The ground-state spin of spins 1 on a 9-site fragment of the face-centred cubic lattice

All 9 sites have spin s = 1. H = Σ J Sᵢ·Sⱼ over 18 bonds:
J = 1 on 1–3, 1–4, 1–5, 2–3, 2–5, 2–6, 3–5, 3–6, 4–5, 4–7, 4–8, 5–6, 5–7, 5–8, 5–9, 6–9, 7–8, 7–9
Without diagonalizing, which total spin from 0 to 9 has the least energy E(S)? M is the total Sᶻ.

Bounds are rounded outwards (lower ones down, upper ones up). Differences and the percentage come from the printed bounds.

Lieb–Mattis fails on the loop 1–3–5–1, with its 3 antiferromagnetic bonds. A best collinear state turns 3, 4, 5, 9 down and frustrates 2–6, 3–5, 4–5, 5–9, 7–8, for an energy −18 + 2×5 = −8 and |M| = 1.

S(A) sums the spins on the sites A, and a ⊗ b → c gives the sizes of two spins and of their sum. In a coupled state Sᵢ acts as gᵢS(A) (projection theorem), with g = 1 at first. Joining A to B adds the energy K times the product S(A)·S(B), where K = Σ J gᵢgⱼ over the bonds between them:
  Align S(2,9) to 2: g = 1/2.
  Align S(3,4) to 2: g = 1/2.
  Align S(5,7) to 2: g = 1/2, inner bonds 1×1 = 1.
  S₁ with S(3,4), 1 ⊗ 2 → 1: product (2 − 2 − 6)/2 = −3, K = 2×1×(1/2) = 1, energy −3; g scales by (2 − 3)/2 = −1/2 and 3/2.
  S(1,3,4) with S(2,9), 1 ⊗ 2 → 3: product (12 − 2 − 6)/2 = 2, K = 1×(1/2)×(3/4) = 0.375, energy 0.75; g scales by (2 + 2)/12 = 1/3 and 2/3.
  S(1,2,3,4,9) with S₆, 3 ⊗ 1 → 2: product (6 − 12 − 2)/2 = −4, K = 2×1×(1/3) + 1×(1/4) = 11/12, energy −11/3; g scales by (12 − 4)/6 = 4/3 and −1/3.
  S(1,2,3,4,6,9) with S₈, 2 ⊗ 1 → 3: product (12 − 6 − 2)/2 = 2, K = 1×(1/3) = 1/3, energy 2/3; g scales by (6 + 2)/12 = 2/3 and 1/3.
  S(1,2,3,4,6,8,9) with S(5,7), 3 ⊗ 2 → 1: product (2 − 12 − 6)/2 = −8, K = 1×(−4/27)×(1/2) + 3×1×(8/27)×(1/2) + 3×1×(2/9)×(1/2) + 1×(−2/9)×(1/2) + 2×1×(1/3)×(1/2) = 25/27, energy −200/27.
So min E ≤ 1 − 3 + 0.75 − 11/3 + 2/3 − 200/27 = −1259/108, with S = 1. A matrix-product state certifies E(1) ≤ −12.364. Any sector with a lower bound above that is out.

Split H − (8/3)M into solvable pieces, whose minima add up to a lower bound. M′ is a piece's own M:
  (2/3) S₁·S₃ − M′ is least at 1 ⊗ 1 → 1: (2/3)×(−1) − 1×1 = −5/3; likewise S₁·S₄, S₆·S₉ and S₇·S₉
  (1/3) S₅·S(1,2,8,9) is least at 1 ⊗ 4 → 3: (1/3)×(−5) = −5/3
  (1/6) S(1,3,5)² − (1/3)M′ is least at spin 0: (1/6)×0 − (1/3)×0 = 0; likewise S(1,4,5)², S(5,6,9)² and S(5,7,9)²
  (1/6) S(2,3,6)² − (2/3)M′ is least at spin 1: (1/6)×2 − (2/3)×1 = −1/3; likewise S(4,7,8)²
  (1/3) S(2,3,5,6)² − (2/3)M′ is least at spin 0: (1/3)×0 − (2/3)×0 = 0; likewise S(4,5,7,8)²
Bonds in several pieces get their full J: 2/3 + 1/3 = 1 on 1–3, 2–3, 2–5, 3–5, 3–6; 3×1/3 = 1 on 1–5 (and bonds equivalent by symmetry). The pieces' fields total 2×1 + 2×1/3 = 8/3 on 1, 9; 2×2/3 = 4/3 on 2, 8; 1 + 2×2/3 + 1/3 = 8/3 on 3, 4, 6, 7; 2×2/3 + 4×1/3 = 8/3 on 5. The field missing on single spins costs at most 2×(4/3)×1 = 8/3. Subtract the squares' s(s+1) terms, 34/3. The sum is −4×5/3 − 5/3 − 2×1/3 − 8/3 − 34/3 = −23, so at M = S, E(S) ≥ −23 + (8/3)S. That reaches −12.364 at S ≈ 3.99, and excludes S ≥ 4.

A moment bound minimizes ⟨H⟩ requiring only ⟨O†O⟩ ≥ 0 for spin polynomials O of a given degree (at degree 3, scalars and vectors on connected sites), and that S² acts as S(S+1) in the moments used. Optimality adds two facts about a sector's lowest state: ⟨[H, Sᵢ·Sⱼ×Sₖ]⟩ = 0, and ⟨[O, [H, O]]⟩ ≥ 0 for O = Σ c Sᵢ·Sⱼ. Certified bounds on E(S) (costs are for S = 1), with a dash where one wasn't run:
S | multiplets | degree 1 (13 moments, <0.1 s) ≥ | degree 2 (204, 0.1 s) ≥ | + optimality (204, 0.3 s) ≥ | + degree 3 (1304, 3 s) ≥ | trial ≤
0 | 232 | −16.001 | −12.437 | −12.374 | −12.124 | −12.090
1 | 603 | −17.231 | −12.686 | −12.627 | −12.413 | −12.364
2 | 750 | −17.209 | −12.109 | −12.052 | −11.862 | −11.800
3 | 672 | −16.471 | −10.830 | – | – | –
4 | 468 | −15.054 | −8.872 | – | – | –
The spins not listed are already excluded.

Degree 1 removes none; degree 2 removes S = 2 and 3; optimality removes none; degree 3 removes S = 0. E(1) is enclosed to 0.049 (0.40% of 12.364). So the ground state has S = 1, as the collinear state suggests. The lowest level of another spin lies between −12.124 + 12.364 = 0.24 and −12.09 + 12.413 = 0.323 higher. In H − hM, no higher spin crosses before h = −11.862 + 12.364 = 0.502.

Uncertified mean ⟨Sᶻᵢ⟩ at M = S = 1 in the last relaxation (trial state in brackets): 0.32 (0.31) on {1,9}, 0.67 (0.68) on {2,8}, −0.12 (−0.12) on {3,4,6,7}, −0.50 (−0.50) on {5}.